Magnetization steps of spins 1/2 on a closed ladder of 5 rungs with crossed diagonals

All 10 sites have spin s = 1/2. H = Σ J Sᵢ·Sⱼ over 25 bonds:
J = 2 on 1–6, 2–7, 3–8, 4–9, 5–10
J = 1 on the path 1–2–…–10, 1–5, 1–7, 1–10, 2–6, 2–8, 3–7, 3–9, 4–8, 4–10, 5–9, 6–10
Bound the lowest energy E(S) of each total spin. With M the total Sᶻ, which M are provably the ground state's in H − hM?

Bounds on E(S) are rounded outwards (lower ones down, upper ones up). Gaps, steps and percentages come from the printed numbers.

The polarized state has E(5) = 20×0.25 + 5×0.5 = 7.5. A magnon Σ uᵢS⁻ᵢ lowers this by ε if εuᵢ = Σⱼ J sⱼ(uᵢ − uⱼ). Here Σⱼ J sⱼ is 3 on every site, which leads to ε(ε − 4)⁵(ε² − 5ε + 5)² = 0. The largest ε is 4 (5-fold). Magnons are bosons whose hard cores and SᶻSᶻ repulsion (J > 0) only raise the energy, so E(5 − k) ≥ 7.5 − 4k, and ε is the saturation field. A mode with this ε has u = 1 on {1} and −1 on {6}, and 0 elsewhere. Another lives on {3,8}. No bond joins these sets, so the bound is attained for k ≤ 2, and M jumps by at least 2 at h = 4.

For S = 2, split H − 2M into solvable pieces, whose minima add up to a lower bound. S(A) sums the spins on the sites A. M′ is a piece's own M:
  0.5 S(1,2,6,7)² − M′ is least at spin 0: 0.5×0 − 1×0 = 0; likewise S(1,5,6,10)², S(2,3,7,8)², S(3,4,8,9)² and S(4,5,9,10)²
Bonds in several pieces get their full J: 2×1 = 2 on 1–6 (and bonds equivalent by symmetry). The pieces' fields total 2×1 = 2 on every site. Subtract the squares' s(s+1) terms, 7.5. The sum is −7.5, so at M = S, E(S) ≥ −7.5 + 2S.

A moment bound minimizes ⟨H⟩ requiring only ⟨O†O⟩ ≥ 0 for spin polynomials O of a given degree (at degree 3, scalars and vectors on connected sites), and that S² acts as S(S+1) in the moments used. From degree 2 it also uses two facts about a sector's lowest state: ⟨[H, Sᵢ·Sⱼ×Sₖ]⟩ = 0, and ⟨[O, [H, O]]⟩ ≥ 0 for O = Σ c Sᵢ·Sⱼ. At S = 2 the sizes are 3 (<0.1 s), 18 (<0.1 s) and 46 (0.1 s) moments. Certified bounds on E(S), with the pieces retuned for each S:
S | multiplets | magnons ≥ | pieces ≥ | degree 1 ≥ | degree 2 ≥ | degree 3 ≥ | trial ≤
4 | 9 | 3.500 | 3.500 | 0.499 | 3.174 | 3.499 | 3.500
3 | 35 | −0.500 | −0.500 | −2.701 | −0.616 | −0.501 | −0.500
2 | 75 | −4.500 | −3.500 | −5.101 | −3.624 | −3.552 | −3.499
1 | 90 | −8.500 | −5.500 | −6.701 | −5.694 | −5.501 | −5.499
0 | 42 | −12.500 | −7.500 | −7.501 | −7.501 | −7.501 | −7.499

Relative to the spectrum's width, about 7.5 + 7.499 = 14.999, the worst gaps to the trial energies are 33% for magnons (at S = 0), mere rounding for pieces, 20% for degree 1 (at S = 4), 2.2% for degree 2 (at S = 4) and 0.35% for degree 3 (at S = 2).

M = S is lowest wherever its trial energy − hS is below the lower bound − hS′ of every other spin S′. That proves these steps below saturation:
  M = 0 between h = 0 and −5.5 + 7.499 = 1.999
  M = 2 between h = −3.499 + 5.5 = 2.001 and −0.5 + 3.499 = 2.999
  M = 3 between h = −0.5 + 3.5 = 3 and 3.5 + 0.5 = 4
The widest of these, at M = 0, spans 50% of the saturation field. The table leaves M = 1 undecided.